Li²⁺ in a spherical cavity with a harmonic potential and a Robin wall: local-energy bounds

In atomic units, H = −½∇² − 3/r + 0.005r² acts in the 3D continuum region r < 5, with ∂ψ/∂r = −½ψ at r = 5. Bound E, the lowest level with ℓ = 3, from both sides. Levels are counted within that sector.

Bounds are rounded outwards (lower ones down, upper ones up). Gaps come from the printed numbers.

Put r = 5x and write the radial function as r³ f(x). On 0 < x < 1,
  Hf = [−4x f″ − 32f′ − (120 − 25x³)f]/(200x).
The boundary condition is f′(1) = −(11/2)f(1). If f > 0 inside, E lies between the extremes of the local energy e = Hf/f (Barta). For e to stay finite, f needs f′(0) = −(15/4)f(0) (the cusp).

For f = a₀ + a₁x + a₂x² that means 15a₀ + 4a₁ = 0 and 11a₀ + 13a₁ + 15a₂ = 0, so f = 60 − 225x + 151x². It has a zero between 0 and 1/2, since f(1/2) = −59/4, and gives no bound.

Degree 7 allows:
  f = 168 − 630x + 1104x² − 1206x³ + 909x⁴ − 475x⁵ + 156x⁶ − 24x⁷,
  f′ = −630 + 2208x − 3618x² + 3636x³ − 2375x⁴ + 936x⁵ − 168x⁶,
  f″ = 2208 − 7236x + 10908x² − 9500x³ + 4680x⁴ − 1008x⁵,
  200x·Hf = −3888x + 12240x² − 11064x³ − 10830x⁴ + 35928x⁵ − 39462x⁶ + 25605x⁷ − 11875x⁸ + 3900x⁹ − 600x¹⁰,
  e = (−3888 + 12240x − 11064x² − 10830x³ + 35928x⁴ − 39462x⁵ + 25605x⁶ − 11875x⁷ + 3900x⁸ − 600x⁹)/(33600 − 126000x + 220800x² − 241200x³ + 181800x⁴ − 95000x⁵ + 31200x⁶ − 4800x⁷).
Expand both polynomials in x^j(1 − x)^(9 − j):
j | numerator | denominator | ratio
0 | −3888 | 33600 | −0.1157
1 | −22752 | 176400 | −0.1290
2 | −53112 | 422400 | −0.1257
3 | −72150 | 598800 | −0.1205
4 | −65844 | 549000 | −0.1199
5 | −42600 | 337600 | −0.1262
6 | −17955 | 139600 | −0.1286
7 | −4594 | 37200 | −0.1235
8 | −743 | 5800 | −0.1281
9 | −46 | 400 | −0.1150
The denominators are positive, so f has no other zero and e is a weighted mean of the ratios. Rows 1 and 9 prove −0.1290 ≤ E ≤ −0.1150. Subdivision sharpens that to −0.1254 ≤ E ≤ −0.1150, with e least near x = 0.79.

Degree 8 does better:
  f = 336 − 1260x + 2215x² − 2463x³ + 1979x⁴ − 1221x⁵ + 565x⁶ − 172x⁷ + 25x⁸,
  f′ = −1260 + 4430x − 7389x² + 7916x³ − 6105x⁴ + 3390x⁵ − 1204x⁶ + 200x⁷,
  f″ = 4430 − 14778x + 23748x² − 24420x³ + 16950x⁴ − 7224x⁵ + 1400x⁶,
  200x·Hf = −8280x + 29760x² − 44344x³ + 24060x⁴ + 25615x⁵ − 61951x⁶ + 58115x⁷ − 33525x⁸ + 14125x⁹ − 4300x¹⁰ + 625x¹¹,
  e = (−8280 + 29760x − 44344x² + 24060x³ + 25615x⁴ − 61951x⁵ + 58115x⁶ − 33525x⁷ + 14125x⁸ − 4300x⁹ + 625x¹⁰)/(67200 − 252000x + 443000x² − 492600x³ + 395800x⁴ − 244200x⁵ + 113000x⁶ − 34400x⁷ + 5000x⁸).
Expand both polynomials in x^j(1 − x)^(10 − j):
j | numerator | denominator | ratio
0 | −8280 | 67200 | −0.12321
1 | −53040 | 420000 | −0.12629
2 | −149104 | 1199000 | −0.12436
3 | −252932 | 2043400 | −0.12378
4 | −286557 | 2295600 | −0.12483
5 | −223065 | 1776400 | −0.12557
6 | −118435 | 958000 | −0.12363
7 | −43199 | 354600 | −0.12182
8 | −10657 | 86200 | −0.12363
9 | −1522 | 12400 | −0.12274
10 | −100 | 800 | −0.12500
Rows 1 and 7 prove −0.12629 ≤ E ≤ −0.12182. Subdivision sharpens that to −0.12500 ≤ E ≤ −0.12321, with e least at x = 1.

The next level in the sector is Δ ≈ 0.716 higher. Polynomials fitted to flatten e about a numerical solution's energy, checked exactly, give:
degree | lower | upper | gap/Δ | seconds
4 | −0.33 | 0.10 | 0.60 | 0.008
6 | −0.131 | −0.116 | 0.021 | 0.01
8 | −0.12394 | −0.12365 | 4.1e-4 | 0.02
10 | −0.1237987 | −0.1237945 | 5.9e-6 | 0.02
13 | −0.1237966497 | −0.1237966442 | 7.7e-9 | 0.02

At E ≈ −0.1238 the eigenfunction's series begins 1 − 3.75x + 6.59x² − 7.37x³ + 6.09x⁴ − 4.20x⁵, and f/336 begins 1 − 3.75x + 6.59x² − 7.33x³ + 5.89x⁴ − 3.63x⁵. The printed f of degree 8 has ⟨r⟩ ≈ 3.726, against 3.725 for the eigenfunction (both uncertified). Its bounds are 0.0025 Δ apart, while its mean energy is only 2.3e-7 Δ above E (from unrounded values).

Local-energy bounds on the same level as the outer wall moves:
outer wall's r | lower | upper
3.5 | 0.06478 | 0.06479
4.5 | −0.09200 | −0.09199
5 | −0.12380 | −0.12379
6.5 | −0.15010 | −0.15009
The level crosses zero between r = 3.5 and 4.5.